He⁺ at 3 bohr from a dielectric, m = 1: finding a lower bound with a short, complete proof

An electron is kept in z > 0 by a hard wall, and is at distance b from a nucleus B of charge 2, fixed on the z axis at z = 3. Its distance from B's mirror image A is a. The medium behind the wall gives each charge an image of −0.5 times that charge. E is the lowest level with angular momentum 1 about the z axis. In atomic units, without the constant Coulomb energy between A and B,
  H = −∇²/2 + V, with V = 1/a − 2/b − 1/(8z).
A large variational calculation gives a computed E, which guides the searches but is not used in the proofs. The task is to prove a lower bound without a basis set, and to find an upper bound.

Use the prolate spheroidal coordinates λ = (a + b)/6 and μ = (a − b)/6, and let p = λ² − μ², so that λ ≥ 1, 0 ≤ μ ≤ 1 and V = −1/(24λμ) − λ/(3p) − μ/p. The lowest state is unique and has no nodes beyond those that its symmetry forces, so it is χ times a function of λ and μ, where χ = x + iy. As ∇²χ = 0, ∇²(χf) = χΔf, where Δf = ∇²f + 2∇χ·∇f/χ. Then
  |∇λ|² = (λ² − 1)/(9p), |∇μ|² = (1 − μ²)/(9p), ∇λ·∇μ = 0, Δλ = 4λ/(9p), Δμ = −4μ/(9p).

The local energy of φ = χ exp(−S) is
  W = Hφ/φ = V + ΔS/2 − |∇S|²/2.
For any state ψ of this form, integration by parts gives ⟨ψ|H − W|ψ⟩ = ∫|∇ψ − ψ∇φ/φ|²/2 ≥ 0, so E ≥ inf W (Barta's inequality). Here S must be finite inside the region. It may have cusps, but no kink across a surface, which would add a delta function to W. To be checked by hand, the proof must be short, so allow at most 30 terms in the numerator of W minus a constant, as one fraction in λ and μ. Limits are for ε → 0⁺. Proved bounds are rounded outwards, the window comes from the printed bounds, and its percentage is rounded up.

A beam search adds simple terms to S one at a time, within that limit, with constants sized from the variational calculation. At each step it keeps up to three forms of S, judged by their gap to the computed E and the length of the numerator, and in all it tries about 80. The steps below retrace the start of the winning form, and show in hindsight that all but the last fall short of the final bound. Each new term is compared with others that are picked afterwards, from those that do clearly worse, or from the best few of those that are too long for the search.

Start with S = αλ + βμ + γ ln(λμ), for which
  W = −γ(λ² − 1)/(18λ²p) − γ(1 − μ²)/(18μ²p) − 1/(24λμ) + (2α − 3)λ/(9p) − (2β + 9)μ/(9p) − (γ/λ + α)²(λ² − 1)/(18p) − (1 − μ²)(γ/μ + β)²/(18p).
A search over simple configurations finds a few that bound inf W from above.
  At λ = 1, μ = ε (at the wall, between A and B, 3.0 from B), ε²W tends to C₁ = −γ²/18 − γ/18, which must not be negative.
  At λ = 1, μ = 1 − ε (at B), εW tends to C₂ = α/9 − β/9 − 2/3, which must not be negative.
  At λ = 1/ε + 1, μ = ε (far away), W tends to W₁ = −α²/18 − γ²/18 − γ/18 − 1/24.
  At λ = 1, μ = 0.25 (between A and B, 2.3 from B), W is W₂ = −β²/18 − 4βγ/9 − 8γ²/9 + 32α/135 − 8β/135 − 8γ/9 − 71/90.
So inf W ≤ 3W₁/5 + 2W₂/5 + 3C₁ + C₂ = −α²/30 − β²/45 − 8βγ/45 − 5γ²/9 + 139α/675 − 91β/675 − 5γ/9 − 1813/1800, which is concave. Whatever the coefficients, that is at most −0.484.

Some candidates for a term δf, with all the coefficients optimized (computed):
  f | terms in the numerator | best δ | inf W
  μ²/λ | 17 | −0.98 | −0.460
  λ² | 13 | no gain (meaning under about 1% of what is left to gain)
  μ²/λ² | 18 | −0.46 | −0.456
  ln(1 + λ) | 16 | 2.6 | −0.441
  1/(2 + λ + μ) | 50 | −3.4 | −0.480
Another candidate within the limit, ln(2 + λ − μ), does better at this step. But the winning form has f = ln(1 + λ), for which Δf = (4λ/(1 + λ) − (λ² − 1)/(1 + λ)²)/(9p), so that S = αλ + βμ + γ ln(λμ) + δ ln(1 + λ).
The winning form has two more terms, μ² and μ⁴, which raise inf W to about −0.3878 (computed). But no short proof is found beyond this step, so stop here.
This step's optimum has α ≈ 2.06, β ≈ −2.67, γ ≈ −0.236 and δ ≈ 2.58. To leave room to round the coefficients, aim for E ≥ −0.45. No short proof of that is found, nor of E ≥ −0.46, so settle for E ≥ −0.48. The best bound proved along the way is E ≥ −0.396, with S = 41λ/20 − 7μ/5 − 3 ln(λμ)/5 + 3 ln(1 + λ) − 3μ²/5, but its proof is not short enough to check by hand.

Round the coefficients to fractions one at a time, optimizing the rest again. Repeat with larger denominators, and keep the shortest proof found. With S = 2λ − 11μ/4 − ln(λμ)/4 + 3 ln(1 + λ),
  ∂S/∂λ = −1/(4λ) + 2 + 3/(1 + λ) = (−1 + 19λ + 8λ²)/(4λ(1 + λ))
  ∂S/∂μ = −1/(4μ) − 11/4
  ΔS = (−0.25/λ² + 0.25/μ² + 8λ + 11μ + 12λ/(1 + λ) + 3/(1 + λ)² − 3λ²/(1 + λ)²)/(9p)
Multiply W + 0.48 by D = 7200λ²μ²(1 + λ)(λ² − μ²), which is positive, one part at a time:
  D(V + 0.48) = −300λ³μ + 300λμ³ − 300λ⁴μ − 2400λ³μ² − 6900λ²μ³ + 1056λ⁴μ² − 7200λ³μ³ − 3456λ²μ⁴ + 3456λ⁵μ² − 3456λ³μ⁴
  DΔS/2 = 100λ² − 100μ² + 100λ³ − 100λμ² + 1200λ²μ² + 6800λ³μ² + 4400λ²μ³ + 3200λ⁴μ² + 4400λ³μ³
  D|∇S|²/2 = 25μ²(λ − 1)(−1 + 19λ + 8λ²)² + 25λ²(1 + 11μ)²(1 + λ)(1 − μ²)
    = 25λ² − 25μ² + 25λ³ + 550λ²μ + 975λμ² + 550λ³μ − 6575λ²μ² + 4025λ³μ² − 550λ²μ³ + 6000λ⁴μ² − 550λ³μ³ − 3025λ²μ⁴ + 1600λ⁵μ² − 3025λ³μ⁴
  N = D(W + 0.48) = 75λ² − 75μ² + 75λ³ − 550λ²μ − 1075λμ² − 850λ³μ + 7775λ²μ² + 300λμ³ − 300λ⁴μ + 375λ³μ² − 1950λ²μ³ − 1744λ⁴μ² − 2250λ³μ³ − 431λ²μ⁴ + 1856λ⁵μ² − 431λ³μ⁴
Put λ = 1 + v, with 0 ≤ μ ≤ 1 and v ≥ 0. Then
  N = 150 − 1700μ + 375v + 7112μ² − 4850μv + 300v² − 3900μ³ + 17904μ²v − 4900μv² + 75v³ − 862μ⁴ − 10350μ³v + 16996μ²v² − 2050μv³ − 2155μ⁴v − 8700μ³v² + 11959μ²v³ − 300μv⁴ − 1724μ⁴v² − 2250μ³v³ + 7536μ²v⁴ − 431μ⁴v³ + 1856μ²v⁵
Rounding each coefficient down gives N ≥ Q, where
  Q = 150 − 1700μ + 375v + 7110μ² − 4850μv + 300v² − 3900μ³ + 17900μ²v − 4900μv² + 75v³ − 862μ⁴ − 10400μ³v + 16900μ²v² − 2050μv³ − 2160μ⁴v − 8700μ³v² + 11900μ²v³ − 300μv⁴ − 1730μ⁴v² − 2250μ³v³ + 7530μ²v⁴ − 431μ⁴v³ + 1850μ²v⁵
    Its terms come closest to cancelling near v = 0.64, μ = 0.14, so try simple squares, including some that are small there, and choose among them by linear programming:
    = (1 − 7μ)²(1 − μ)(117 + 20μ + 290v + 50μv + 230v² + 40μv² + 58v³ + 9μv³) + (1 − 9μv)²(32 + 84v + 70v² + 17v³) + 1 + 35μ + v + 39μ² + 26μv + 573μ³ + 380μ²v + 22μv² + 118μ⁴ + 660μ³v + 418μ²v² + 71μv³ + 290μ⁴v + 50μ³v² + 1577μ²v³ + 6μv⁴ + 230μ⁴v² + 25μ³v³ + 1860μ²v⁴ + 10μ⁴v³ + 473μ²v⁵
In the final forms, every term is a product of squares and of factors that are nonnegative in the allowed ranges, so W ≥ −0.48 everywhere, and E ≥ −0.48.

For an upper bound, try ψ = χP exp(−S), with S = αλ and P equal to (λμ) times a polynomial. With the parameters optimized (computed), a constant polynomial gives −0.335.
For one more term in it, 10 candidates are tried. The best, and a few of those that do clearly worse, would give:
  μ: −0.368
  λ²: −0.335
  μ³: −0.377
Keep μ³.

Take S = 7λ/2 and P = λμ(1 + 2μ³). By the variational principle E ≤ ⟨WP² + |∇P|²/2⟩/⟨P²⟩, where ⟨X⟩ is the mean of X with weight |χ|² exp(−2S). Here
  W = V + ΔS/2 − |∇S|²/2 = −(3p/(λμ) − 49 − 32λ + 72μ + 49λ²)/(72p)
  P² = λ²μ² + 4λ²μ⁵ + 4λ²μ⁸
  |∇P|²/2 = (λ² − μ² + 16λ²μ³ − 4μ⁵ − 12λ²μ⁵ + 64λ²μ⁶ − 4μ⁸ − 60λ²μ⁸)/(18p)
The volume element times |χ|² is proportional to (1 − μ²)(λ² − 1)(λ² − μ²), with μ from 0 to 1 and λ from 1 to ∞. Every integrand is then a polynomial times exp(−kλ), and the integrals Aₙ of λⁿ exp(−kλ) obey Aₙ = A₀ + nAₙ₋₁/k.
With the exact means, ⟨P²⟩ ≈ 0.9093 and ⟨WP² + |∇P|²/2⟩ ≈ −0.3431, which proves E ≤ −0.377.

Together, −0.48 ≤ E ≤ −0.377, a window of 0.103. The continuum for this symmetry starts at −0.0078125, so the state is bound, and the window is at most 28% of its binding energy.